Gap between bands −2 and −1 in the continuum model of graphene twisted by 0.9°, with a sublattice mass

Write wave vectors in the basis of two unit moiré reciprocal vectors, the second 60° anticlockwise of the first, so that G has integer entries and K = (1/3, 1/3). In one valley and in meV, layer 1 has 270 σ·p + 15 σz with p = k + G + K, and layer 2 has 270 σ·p with p = k + G − K. Tunnelling from 2 to 1 is T = Σ (110 σ·n) exp(iq·r), over q = (−1/3, −1/3), (2/3, −1/3), (−1/3, 2/3), where n is q's direction turned anticlockwise by 90°. Number the bands in order as …, −1, 1, …, continuing from the bare cones. Bound Δ = min E₋₁(k) − max E₋₂(k).

Bounds, including those on ‖W‖ and |k| below, are rounded outwards (lower ones down, upper ones up). Percentages and bounds on Δ come from the printed numbers.

T has two off-diagonal entries, each 110 times a sum of three phases. So W, which is all of H but the kinetic term, has ‖W‖ ≤ 3×110 + 15 = 345.

H has no lowest level, so a truncated matrix A gives no bound by itself. In the window |E| < 140, and for |k| ≤ 0.578, an omitted wave keeps a margin d = 270(|G ± K| − 0.578) − 345 − 140. If every d is positive, the omitted block of H − E has an inverse between ±1/d, even while W is being switched on. So by the Schur complement, with N states kept, bands −2 and −1 lie between levels N/2 − 1 and N/2 of A − R and the same levels of A + R, where R = Σ W|p⟩⟨p|W/d over the omitted states. A bound counts only if it falls inside the window. Where a coarse search puts the edges:

states | least d | E₋₂ at Γ, in A | certified | E₋₁ at Γ, in A | certified
24 | 270(√(7/3) − 0.578) − 485 ≈ −229 | −77.45 | no bound | −23.47 | no bound
48 | 270(√(13/3) − 0.578) − 485 ≈ −79 | −76.69 | no bound | −23.63 | no bound
108 | 270(√(25/3) − 0.578) − 485 ≈ 138 | −76.888 | [−76.891, −76.885] | −23.373 | [−23.376, −23.370]

In A, E₋₂ is too low with 24 states and too high with 48 states, and E₋₁ is too low with 24 or 48 states. Threefold rotations leave 1/3 of the zone, a polygon with corners Γ = (0, 0), M′ = (1/2, −1/2), M = (0, 1/2), K′ = (2/3, −1/3) and K = (1/3, 1/3).

k | bare cones | E₋₂ | E₋₁
Γ | −156, −156 | [−76.9, −76.8] | [−23.4, −23.3]
M′ | −78, −78 | [−107.4, −107.3] | [−11.5, −11.4]
K | −156, 0 | [−115.0, −114.7] | [−8.0, −7.9]
K′ | −156, 0 | [−114.7, −114.4] | [−7.1, −6.9]

A is affine in k. On a triangle, the top Ritz value of A + R in the centre's states up to band −2 is convex, and so greatest at a corner. Six triangles give E₋₂ ≤ −59.0:

corners | top Ritz value there
Γ, M, (1/6, 1/6) | −59.1, −98.9, −91.2
Γ, (1/3, −1/6), K | −59.1, −82.0, −97.1
Γ, M′, (1/3, −1/6) | −59.0, −98.9, −91.5
(1/6, 1/6), M, K | −89.0, −102.4, −111.7
(1/3, −1/6), M′, K′ | −89.3, −102.4, −111.4
(1/3, −1/6), K′, K | −86.0, −105.5, −95.0

For E₋₁, add to A − R a large multiple of the projector on the centre's states up to band −2. By its rank, the least eigenvalue is still at most the level that bounds E₋₁. That is concave, and so least at a corner. Six triangles give E₋₁ ≥ −41.0:

corners | least eigenvalue there
Γ, M, (1/6, 1/6) | −40.9, −23.7, −17.4
Γ, (1/3, −1/6), K | −40.9, −25.7, −32.3
Γ, M′, (1/3, −1/6) | −41.0, −23.8, −17.1
(1/6, 1/6), M, K | −19.6, −17.7, −13.2
(1/3, −1/6), M′, K′ | −19.4, −17.7, −12.3
(1/3, −1/6), K′, K | −21.4, −19.6, −32.8

Conversely, E₋₂ ≥ −76.891 at Γ and E₋₁ ≤ −23.370 there too, so Δ ≤ 53.521. The slack is the distance to that, as a share of its size. Now bisect the worst cell repeatedly, each half keeping its parent's bound if that is better.

triangles | max E₋₂ ≤ | min E₋₁ ≥ | Δ ≥ | slack | time
6 + 6 | −59.0 | −41.0 | 18.0 | 66% | 0.2 s
24 + 24 | −76.0 | −25.2 | 50.8 | 5.1% | 1.1 s
100 + 100 | −76.885 | −23.376 | 53.509 | 0.022% | 4.5 s

So 53.509 ≤ Δ ≤ 53.521 meV. Discarding the cells whose bounds rule them out puts the maximum within 0.019 of Γ and the minimum within 0.019 of Γ, up to symmetry.